Relaxation rate of a birth–death process with self-repressed production

A count n = 0, 1, 2, … rises by one at rate b(n) = 40/(n + 4) (self-repressed production) and falls by one at rate d(n) = 2n + 0.1n(n − 1) (decay + pairwise competition). Bound the generator's gap Δ, with no cut-off on n.

Bounds are rounded outwards (lower ones down, upper ones up), and the constant B in Hardy's inequality is rounded up. Percentages come from the printed bounds.

For any observable f, the differences f(n+1) − f(n) decay under a tridiagonal matrix whose row n is −d(n), a(n) = b(n) + d(n+1), −b(n+1). Constants drop out, so its lowest level is Δ. A positive trial vector with successive ratios v(n) gives Chen's Barta-type bound Δ ≥ inf κ(n), κ = a(n) − d(n)/v(n−1) − b(n+1)v(n).
With v = 1, κ = (n³ + 19n² + 110n + 400)/[5(n + 4)(n + 5)], and runs 4, 53/15, 3.35, 116/35, 151/45, 31/9, …. Its least value is at n = 3, so Δ ≥ 116/35.

From π(n+1)/π(n) = b(n)/d(n+1), the equilibrium π runs 0.029, 0.145, 0.276, 0.279, 0.173, 0.072, 0.021, 0.0047, …, with median 3. Hardy's inequality gives Δ ≥ 1/(4B), where B is the largest product of a tail's probability and the resistance Σ1/(πb) between it and the median. From the unrounded π, the largest on each side are 0.449 × 0.544 for n ≤ 2 and 0.0990 × 1.78 for n ≥ 5. So Δ ≥ 1/(4 × 0.245) ≥ 1.02.

To force κ ≥ x, take p(n) = b(n+1)v(n) from the pivots p(n) = a(n) − x − b(n)d(n)/p(n−1):
n | b | d | a | p at x = 3.41, rounded down | at 3.42, up
0 | 10 | 0 | 12 | 8.59 | 8.58
1 | 8 | 2 | 12.2 | 6.927 | 6.916
2 | 20/3 | 4.2 | 199/15 | 5.814 | 5.799
3 | 40/7 | 6.6 | 522/35 | 5.017 | 4.991
4 | 5 | 9.2 | 17 | 4.421 | 4.364
5 | 40/9 | 12 | 175/9 | 3.97 | 3.804
6 | 4 | 15 | 22.2 | 3.676 | 3.008
7 | 40/11 | 18.2 | 1388/55 | – | −0.1855
As p(6) ≥ b(7), continue with v = 1. Then κ(7 + j) − 3.41 ≥ (20j³ + 459j² + 2617j + 3868)/[100(j + 11)(j + 12)] ≥ 0, so Δ ≥ 3.41. The pivot −0.1855 shows that a finite block has a level at or below 3.42, so Δ ≤ 3.42.

The same two tests, with x optimized:
pivots kept | tail v | Δ ≥ | Δ ≤ | width over the best upper bound | seconds
2 | 51/50 | 3.320 | 8.10 | 140% | 0.1
3 | 51/50 | 3.343 | 5.84 | 73% | 0.1
5 | 1 | 3.4066 | 3.87 | 14% | 0.1
6 | 1 | 3.4087 | 3.57 | 4.7% | 0.1
8 | 1 | 3.41179 | 3.4191 | 0.21% | 0.1
9 | 1 | 3.41197 | 3.4131 | 0.033% | 0.1
11 | 1 | 3.41200 | 3.41202 | <0.001% | 0.1

So 3.41200 ≤ Δ ≤ 3.41202, a width of under 0.001% of the upper bound. Hardy reaches 30% of that bound, and v = 1 reaches 97%. The test function n has ⟨b⟩/Var n ≈ 6.17/1.81, about 1.00 times that bound (uncertified).